Positive operators on three qubits: is AB + BA ≥ 0?

X, Y, Z are Pauli matrices, and a string is a product of them. Show that A and B are nonnegative, and decide whether AB + BA ≥ 0, as it would be for numbers.
  (a) A = 5 − 2Z₁X₂ − X₂X₃ + 3Y₁Y₃; B = 9 − 4X₃ − 4X₁X₃ − X₂Z₃
  (b) A = 6 + 4Z₁X₂ + X₂X₃ − 3Y₁Y₃; B = 9 + 3X₃ − 4X₁X₃ − 4X₂Z₃
  (c) A = 6 − Z₁X₂ + 4X₂X₃ − 3Y₁Y₃; B = 6 + X₃ + 2X₁X₃ − 3X₂Z₃
  (d) A = 8 − 2Z₁X₂ + 4X₂X₃ + 3Y₁Y₃; B = 7 − 4X₃ − 2X₁X₃ − 3X₂Z₃

Bounds are rounded outwards (lower ones down, upper ones up).

(a) A sum Σ aP of mutually anticommuting strings squares to Σ a², so it is at least −√(Σ a²). Splitting the terms into such groups,
  −2Z₁X₂ + 3Y₁Y₃ ≥ −√(4 + 9) = −√13
  −X₂X₃ ≥ −1
and A ≥ 4 − √13 ≥ 0.39. Likewise
  −4X₁X₃ − X₂Z₃ ≥ −√(16 + 1) = −√17
  −4X₃ ≥ −4
and B ≥ 5 − √17 ≥ 0.87. If A and B commuted, that would settle it. But AB − BA = 10iY₁X₂X₃ − 2iY₃ + 24iY₁Z₃.

Anticommuting pairs drop out of the symmetric product: AB + BA = 90 + 16Z₁X₂X₃ + 28Z₁Z₃ − 36Z₁X₂ + 8X₂ + 8X₁X₂ − 18X₂X₃ + 54Y₁Y₃ − 40X₃ − 40X₁X₃ − 10X₂Z₃. The question is whether M = AB + BA = 90 + 2H is nonnegative, where H = 8Z₁X₂X₃ + 14Z₁Z₃ − 18Z₁X₂ + 4X₂ + 4X₁X₂ − 9X₂X₃ + 27Y₁Y₃ − 20X₃ − 20X₁X₃ − 5X₂Z₃.

Take these blocks side by side (unnormalized, with Z = 1 on ↑):
  3|↑↑⟩ + 2|↑↓⟩ + |↓↑⟩ + 2|↓↓⟩ on sites 1 and 3, with ⟨X₁⟩ = 7/9, ⟨Z₁⟩ = ⟨Z₁X₃⟩ = ⟨Z₁Z₃⟩ = 4/9, ⟨X₃⟩ = ⟨X₁X₃⟩ = 8/9, ⟨Z₃⟩ = 1/9, ⟨Y₁Y₃⟩ = −4/9
  |↑⟩ + |↓⟩ on site 2, with ⟨X₂⟩ = 1
A term's mean is the product of its parts' means in the blocks. This gives ⟨H⟩ = 8·(4/9) + 14·(4/9) − 18·(4/9) + 4 + 4·(7/9) − 9·(8/9) + 27·(−4/9) − 20·(8/9) − 20·(8/9) − 5·(1/9) = −425/9 ≤ −47.2222. Then ⟨M⟩ = 90 + 2·(−425/9) = −40/9 ≤ −4.4444, so the inequality is false. M's least eigenvalue (uncertified) is about −4.585.

(b) Grouping the terms,
  4Z₁X₂ − 3Y₁Y₃ ≥ −√(16 + 9) = −5
  X₂X₃ ≥ −1
and A ≥ 0. Likewise
  −4X₁X₃ − 4X₂Z₃ ≥ −√(16 + 16) = −4√2
  3X₃ ≥ −3
and B ≥ 6 − 4√2 ≥ 0.34. But AB − BA = −8iY₁X₂X₃ + 8iY₃ + 18iY₁Z₃.

Now AB + BA = 108 + 24Z₁X₂X₃ − 56Z₁Z₃ + 72Z₁X₂ + 6X₂ − 8X₁X₂ + 18X₂X₃ − 54Y₁Y₃ + 36X₃ − 48X₁X₃ − 48X₂Z₃. The question is whether M = AB + BA = 108 + 2H is nonnegative, where H = 12Z₁X₂X₃ − 28Z₁Z₃ + 36Z₁X₂ + 3X₂ − 4X₁X₂ + 9X₂X₃ − 27Y₁Y₃ + 18X₃ − 24X₁X₃ − 24X₂Z₃.

Take these blocks side by side:
  |↑↑⟩ + 5|↑↓⟩ + 2|↓↑⟩ − 2|↓↓⟩ on sites 1 and 3, with ⟨X₁⟩ = −8/17, ⟨Z₁⟩ = ⟨Z₁X₃⟩ = 9/17, ⟨X₃⟩ = 1/17, ⟨Z₃⟩ = ⟨Z₁Z₃⟩ = −12/17, ⟨X₁X₃⟩ = 8/17, ⟨Y₁Y₃⟩ = 12/17
  |↑⟩ − |↓⟩ on site 2, with ⟨X₂⟩ = −1
This gives ⟨H⟩ = 12·(9/17)·(−1) − 28·(−12/17) + 36·(9/17)·(−1) + 3·(−1) − 4·(−8/17)·(−1) + 9·(−1)·(1/17) − 27·(12/17) + 18·(1/17) − 24·(8/17) − 24·(−1)·(−12/17) = −974/17 ≤ −57.2941. Then ⟨M⟩ = 108 + 2·(−974/17) = −112/17 ≤ −6.5882, so the inequality is false. M's least eigenvalue is about −6.827.

(c) Grouping the terms,
  4X₂X₃ − 3Y₁Y₃ ≥ −√(16 + 9) = −5
  −Z₁X₂ ≥ −1
and A ≥ 0. Likewise
  2X₁X₃ − 3X₂Z₃ ≥ −√(4 + 9) = −√13
  X₃ ≥ −1
and B ≥ 5 − √13 ≥ 1.39. But AB − BA = 14iY₁X₂X₃ + 24iY₃ + 6iY₁Z₃.

Now AB + BA = 72 − 2Z₁X₂X₃ + 18Z₁Z₃ − 12Z₁X₂ + 8X₂ + 16X₁X₂ + 48X₂X₃ − 36Y₁Y₃ + 12X₃ + 24X₁X₃ − 36X₂Z₃. The question is whether M = AB + BA = 72 + 2H is nonnegative, where H = −Z₁X₂X₃ + 9Z₁Z₃ − 6Z₁X₂ + 4X₂ + 8X₁X₂ + 24X₂X₃ − 18Y₁Y₃ + 6X₃ + 12X₁X₃ − 18X₂Z₃.

Take the state:
  |↑↑↑⟩ − 2|↑↑↓⟩ − |↑↓↑⟩ + 2|↑↓↓⟩ − 2|↓↑↑⟩ − 4|↓↑↓⟩ + 2|↓↓↑⟩ + 4|↓↓↓⟩ on sites 1, 2 and 3, with ⟨X₂⟩ = −1, ⟨X₃⟩ = 12/25, ⟨X₁X₂⟩ = ⟨X₂X₃⟩ = −12/25, ⟨X₁X₃⟩ = 0, ⟨Y₁Y₃⟩ = 16/25, ⟨Z₁X₂⟩ = ⟨X₂Z₃⟩ = 3/5, ⟨Z₁Z₃⟩ = 9/25, ⟨Z₁X₂X₃⟩ = 4/5
This gives ⟨H⟩ = −4/5 + 9·(9/25) − 6·(3/5) + 4·(−1) + 8·(−12/25) + 24·(−12/25) − 18·(16/25) + 6·(12/25) − 18·(3/5) = −39.96. Then ⟨M⟩ = 72 + 2·(−39.96) = −7.92, so the inequality is false. M's least eigenvalue is about −8.000.

(d) Grouping the terms,
  4X₂X₃ + 3Y₁Y₃ ≥ −√(16 + 9) = −5
  −2Z₁X₂ ≥ −2
and A ≥ 1. Likewise
  −4X₃ − 3X₂Z₃ ≥ −√(16 + 9) = −5
  −2X₁X₃ ≥ −2
and B ≥ 0. But AB − BA = −10iY₁X₂X₃ + 24iY₃ + 24iY₁Z₃.

Now AB + BA = 112 + 16Z₁X₂X₃ + 24Z₁Z₃ − 28Z₁X₂ − 32X₂ − 16X₁X₂ + 56X₂X₃ + 42Y₁Y₃ − 64X₃ − 32X₁X₃ − 48X₂Z₃. The question is whether M = AB + BA = 112 + 2H is nonnegative, where H = 8Z₁X₂X₃ + 12Z₁Z₃ − 14Z₁X₂ − 16X₂ − 8X₁X₂ + 28X₂X₃ + 21Y₁Y₃ − 32X₃ − 16X₁X₃ − 24X₂Z₃.

Take the state:
  2|↑↑↑⟩ + 2|↑↓↑⟩ + |↓↑↑⟩ + |↓↑↓⟩ + |↓↓↑⟩ + |↓↓↓⟩ on sites 1, 2 and 3, with ⟨X₂⟩ = 1, ⟨X₃⟩ = ⟨Z₁X₂⟩ = ⟨X₂X₃⟩ = 1/3, ⟨X₁X₂⟩ = ⟨X₁X₃⟩ = ⟨Z₁Z₃⟩ = ⟨X₂Z₃⟩ = 2/3, ⟨Y₁Y₃⟩ = −2/3, ⟨Z₁X₂X₃⟩ = −1/3
This gives ⟨H⟩ = 8·(−1/3) + 12·(2/3) − 14·(1/3) − 16 − 8·(2/3) + 28·(1/3) + 21·(−2/3) − 32·(1/3) − 16·(2/3) − 24·(2/3) = −188/3 ≤ −62.6666. Then ⟨M⟩ = 112 + 2·(−188/3) = −40/3 ≤ −13.3333, so the inequality is false. M's least eigenvalue is about −14.079.